Lower bounds from spin-reflection positivity for an acyclic C₁₂H₁₄ non-Kekulé diradical in the Pariser–Parr–Pople model

The molecule is C₁₂H₁₄, with the SMILES [CH2]C(=C)C(=C)C=CC(=C)C([CH2])=C. Its 12 carbons, numbered in that order, have one π orbital each, and the 11 bonds are 1–2–3, 4–5, 6–7–8–9, 10–11, 2–4, 4–6, 8–10 and 10–12. The Hamiltonian is H = −t Σ hᵢⱼ + U Σ nᵢ↑nᵢ↓ + Σ Vᵢⱼ(nᵢ − 1)(nⱼ − 1), where hᵢⱼ = Σσ (c†ᵢσ cⱼσ + h.c.) hops along a bond. Here t = 2.4 eV and U = 8 eV. The geometry is idealized as flat, with bonds of 1.4 Å and 120° angles; 1–2–4–5, 2–4–6–7, 4–6–7–8, 6–7–8–10 and 7–8–10–11 are trans. The last sum has each pair of atoms once. At r Å apart, Vᵢⱼ is the screened form U/(2√(1 + 0.6117r²)) rounded to 0.01 eV, which at the shortest distances gives 2.70 eV at 1.40 Å, 1.87 eV at 2.42 Å and 1.66 eV at 2.80 Å.

E(M) is the lowest energy of this finite lattice model with 12 π electrons and Sᶻ = M, that is, with total spin at least M. We certify these energies and the spin gap.

Bounds are rounded outwards (lower ones down, upper ones up), unless marked ≈. Differences and percentages come from the printed numbers, and errors marked < are rounded up.

Atoms 1, 3, 4, 7, 9 and 10 form one sublattice, against six in the other, and we start from half the difference, M = 0. Exchange particles and holes for the down spins, with a sign on one sublattice. A state becomes a 924×924 matrix W, indexed by the occupations a of six up electrons and b of six down holes. H acts as L(W) = TW + WT + D∘W, where T is the spinless hopping, ∘ multiplies entries, and D(a, b) = ½Σᵢⱼ Vᵢⱼ(aᵢ − bᵢ)(aⱼ − bⱼ) with Vᵢᵢ = 8 eV. Moving one electron from atom 1 to 2 costs D = 8 − 2.7 = 5.3 eV. The matrix V has no eigenvalue below 4.62 eV, so the cross term −a·Vb is minus a Gram matrix.

Replacing a Hermitian W by |W| can't raise that term and changes no other, so some lowest state has W₀ ⪰ 0 (Lieb). If W ≻ 0 and L(W) ⪰ eW, then E(0) tr(W₀W) = tr(W₀L(W)) ≥ e tr(W₀W). This matrix form of Barta's bound needs only 924×924 factorizations for 853,776 amplitudes. The Hückel levels are ±5.164, ±4.668, ±3.044, ±2.150, ±1.010 and 0 (twice) eV. W = 1 has L(W) = 2T, so the lowest six give e ≈ 2×(−16.036) = −32.072 eV. The best determinant found gives −18.33444 eV and a converged Lanczos vector −20.17071 eV. Errors below are measured from the latter, as shares of the correlation energy between the two, 1.83627 eV.

The matrix exp(−βT) is a projected spin-density-wave state, and multiplying its entries by exp(−gD), a Jastrow factor, keeps it positive (β and g are in 1/eV). With tr W² = 1 and δ = 10⁻⁷ added to the diagonal, the largest e and the Rayleigh quotient bracket E(0) (a dash is below −100):

β | g = 0 | g = 0.02 | g = 0.05 | g = 0.07 | g = 0.1
0.2 | [−22.8, −16.6] | [−23.2, −16.0] | [−24.0, −14.8] | [−24.5, −14.0] | [−25.3, −12.6]
0.4 | [–, −18.7] | [−56, −19.0] | [−21.6, −19.0] | [−21.7, −18.6] | [−22.5, −17.8]
0.5 | [–, −18.6] | [−84, −19.18] | [−25.3, −19.49] | [−21.2, −19.38] | [−21.9, −18.7]
1 | [–, −17.5] | [–, −18.5] | [−51, −19.48] | [−37, −19.79] | [−27.1, −19.76]
2 | [–, −17.0] | [–, −18.0] | [−77, −19.18] | [−61, −19.59] | [−48, −19.72]
5 | [–, −16.9] | [–, −17.9] | [–, −19.1] | [−92, −19.53] | [−85, −19.68]

The best lower bound here, at β = 0.5 and g = 0.07, errs by 56%, and the best upper bound, at β = 1 and g = 0.07, by 21%. The latter state's own lower bound is worse than that of W = 1. Lanczos vectors grown from W = 1 needn't be positive, so δ is tuned for their lower bounds.

steps | least eigenvalue of W | δ | E(0) ≥ | error | E(0) ≤ | error
4 | −0.02 | 0.1 | −25.74 | 303% | −16.745 | 187%
8 | −0.005 | 0.03 | −22.12 | 106% | −19.692 | 26%
12 | −0.007 | 0.1 | −25.44 | 287% | −20.062 | 5.9%
16 | −0.002 | 0.01 | −24.37 | 229% | −20.155 | 0.86%
24 | −6×10⁻⁵ | 3×10⁻⁴ | −20.89 | 39% | −20.17064 | 0.0038%
32 | −6×10⁻⁶ | 10⁻⁴ | −20.35 | 9.8% | −20.17071 | <0.0006%

After 93 Lanczos steps, W's eigenvalues begin 0.599, 0.599, 0.195, 0.195 and 0.137, and two of the 924 are below 10⁻⁷. With δ = 10⁻⁹ it proves −20.17073 ≤ E(0) ≤ −20.17071 eV, in 15 s. Other sectors go the same way.

M | size of W | free electrons | E(M) ≥ | E(M) ≤ | E(M) − E(M − 1)
0 | 924 | −32.072 | −20.1708 | −20.1707 | –
1 | 792 | −32.072 | −20.1638 | −20.1637 | [0.0069, 0.0071]
2 | 495 | −30.052 | −18.8712 | −18.8711 | [1.2925, 1.2927]
3 | 220 | −25.752 | −16.2578 | −16.2577 | [2.6133, 2.6135]
4 | 66 | −19.664 | −12.5065 | −12.5064 | [3.7512, 3.7514]
5 | 12 | −10.328 | −6.3632 | −6.3631 | [6.1432, 6.1434]
6 | 1 | 0.000 | 0.0000 | 0.0000 | [6.3631, 6.3632]

So the ground state is a singlet, and the lowest state of higher spin is 0.0069 to 0.0071 eV above it, against 0.000 eV for free electrons.